Lower bounds from smaller clusters, for an exciton on a neutral double donor with hole mass 2 and electron masses 1.5, 1 and 1

Five point charges move in continuous three-dimensional space, with H = Σ pᵢ²/2mᵢ + Σᵢ<ⱼ qᵢqⱼ/rᵢⱼ and ħ = 1. Particles 1 to 5 have charges +2, +1, −1, −1, −1 and masses ∞, 2, 1.5, 1, 1. E is the bottom of the spectrum, with identical particles symmetric in space. Labels such as 13 name groups of particles. Bound E by splitting H.

Bounds are rounded outwards (lower ones down, upper ones up). Gaps, and percentages of them, come from the printed numbers.

If H is split into pieces, E is at least the sum of their ground energies. An attraction −g/r with kinetic energy νk²/2, where the momentum k is conjugate to the separation, has the ground energy −g²/(2ν). An isolated pair has ν = 1/mᵢ + 1/mⱼ:
attracting pairs | g | ν | energy alone
13 | 2 | 2/3 | −3
14, 15 | 2 | 1 | −2
23 | 1 | 7/6 | −3/7
24, 25 | 1 | 1.5 | −1/3

Drop the repulsions (12, 34, 35, 45) and divide each particle's kinetic energy equally among its attractions. Rounded down, the pairs get ν₁₃ = 1/3; ν₁₄ = ν₁₅ = ν₂₃ = 0.5; ν₂₄ = ν₂₅ = 2/3, so E ≥ −½[4/(1/3) + 2 × 4/0.5 + 1/0.5 + 2 × 1/(2/3)] = −16.500. Better, particle 2 gives 0.72 to 23, 0.14 to 24 and 0.14 to 25; 3 gives all to 13; 4 gives 0.71 to 14 and 0.29 to 24; 5 gives 0.71 to 15 and 0.29 to 25. Then ν₁₃ = 2/3; ν₁₄ = ν₁₅ = 0.71; ν₂₃ = ν₂₄ = ν₂₅ = 0.36, and E ≥ −½[4/(2/3) + 2 × 4/0.71 + 3 × 1/0.36] ≥ −12.801.

Any combination Σcₙpₙ with cⱼ − cᵢ = 1 (and c₁ = 0) is conjugate to the separation of i and j. A semidefinite program picks
k₁₃ = 0.143p₂ + p₃ + 0.021p₄ + 0.021p₅, ν₁₃ = 0.608
k₁₄ = 0.112p₂ + 0.011p₃ + p₄ + 0.017p₅, ν₁₄ = 0.845
k₁₅ = 0.112p₂ + 0.011p₃ + 0.017p₄ + p₅, ν₁₅ = 0.845
k₂₃ = −0.66p₂ + 0.34p₃ − 0.078p₄ − 0.078p₅, ν₂₃ = 0.482
k₂₄ = −0.481p₂ − 0.037p₃ + 0.519p₄ − 0.056p₅, ν₂₄ = 0.552
k₂₅ = −0.481p₂ − 0.037p₃ − 0.056p₄ + 0.519p₅, ν₂₅ = 0.552
To three decimals, Σνk² is 0.499p₂² + 0.665p₃² + 0.999p₄² + 0.999p₅² + 0.001p₂·p₃, and twice the kinetic energy is 0.5p₂² + 0.667p₃² + p₄² + p₅². Unrounded, the latter minus the former is positive semidefinite. So E ≥ −½[4/0.608 + 2 × 4/0.845 + 1/0.482 + 2 × 1/0.552] ≥ −10.873.

A triple can also keep part of a repulsion. Each takes a positive part of the kinetic form, which fixes its three ν (rounded here, with their shares of the isolated values; the rest of each is spent in triples that lack that pair). Its energy is at least inf (hφ)/φ for its Hamiltonian h and any φ > 0 (Barta). Here log φ is a polynomial of 255 terms in compactified distances, and Bernstein expansions verify the infimum. With optimized shares:
134 (and likewise 135): potential −0.73/r₁₃ − 1.02/r₁₄ + 0.95/r₃₄, with ν₁₃ = 0.2300 (35%), ν₁₄ = 0.4382 (44%), ν₃₄ = 0.5796 (35%). Its pair 14 alone would have −1.187, and the triple is above −1.1967.
145: potential −0.56/r₁₄ − 0.56/r₁₅ + 0.61/r₄₅, with ν₁₄ = 0.2650 (27%), ν₁₅ = 0.2650 (27%), ν₄₅ = 0.4805 (24%). Its pair 14 alone would have −0.5917, and the triple is above −0.5984.
234 (and likewise 235): potential −0.04/r₂₃ − 0.05/r₂₄ + 0.05/r₃₄, with ν₂₃ = 0.03332 (2.9%), ν₂₄ = 0.04511 (3.0%), ν₃₄ = 0.00117 (0.070%). Its pair 24 alone would have −0.0277, and the triple is above −0.0280.
245: potential −0.32/r₂₄ − 0.32/r₂₅ + 0.39/r₄₅, with ν₂₄ = 0.2757 (18%), ν₂₅ = 0.2757 (18%), ν₄₅ = 0.0008 (0.040%). Its pair 24 alone would have −0.1857, and the triple is above −0.1870.
123: potential −0.54/r₁₃ − 0.92/r₂₃ + 0.88/r₁₂, with ν₁₃ = 0.2048 (31%), ν₂₃ = 0.5663 (49%), ν₁₂ = 0.1053 (21%). Its pair 23 alone would have −0.7473, and the triple is above −0.7535.
124 (and likewise 125): potential −0.42/r₁₄ − 0.63/r₂₄ + 0.56/r₁₂, with ν₁₄ = 0.2784 (28%), ν₂₄ = 0.5314 (35%), ν₁₂ = 0.0486 (9.7%). Its pair 24 alone would have −0.3734, and the triple is above −0.3820.
So E ≥ −2 × 1.1967 − 0.5984 − 2 × 0.0280 − 0.1870 − 0.7535 − 2 × 0.3820 ≥ −4.753.

From above, 300 correlated Gaussians give E ≤ −4.157, in ball arithmetic. Relative to that energy:
pieces | E ≥ | gap | seconds
pairs, equal shares | −16.500 | 297% | –
pairs, tuned shares | −12.801 | 208% | –
pairs, mixed momenta | −10.873 | 162% | 0.06
triples | −4.753 | 14% | 110
Thus −4.753 ≤ E ≤ −4.157, from the row for triples. Triples close 91% of the gap that pairs leave.

The rest is uncertified. The triples' own trial energies add up to −4.712, so up to about 6.9% of their gap comes from bounding them, and the rest from the splitting. With the repulsions dropped, the best triples would give about −10.5. In the Gaussian state the repulsion is 1.09 (12), 1.74 (34, 35) and 0.588 (45), or 51% of the pairs' gap of 6.716. Each triple's mean in that state exceeds its bound. The last column is the loss, relative to |E|, of the best splitting without that triple and its copies.
triple | mean | excess, over all copies | loss without it
134 (×2) | −1.1245 | 0.1444 | 37%
145 | −0.5230 | 0.0754 | 7.8%
234 (×2) | 0.0029 | 0.0618 | under 0.5%
245 | −0.0688 | 0.1182 | 3.2%
123 | −0.6999 | 0.0536 | 15%
124 (×2) | −0.3110 | 0.1420 | 22%

The relaxations' optimal ⟨1/r⟩, beside the Gaussian state's:
pairs | coupling | pairs' optimum | triples' optimum | Gaussians
12 | +2 | dropped | 0.53 | 0.544
13 | −2 | 3.29 | 2.1 | 2.71
14, 15 | −2 | 2.37 | 1.3 | 1.13
23 | −1 | 2.07 | 0.93 | 0.555
24, 25 | −1 | 1.81 | 0.82 | 0.609
34, 35 | +1 | dropped | 0.44 | 0.868
45 | +1 | dropped | 0.39 | 0.588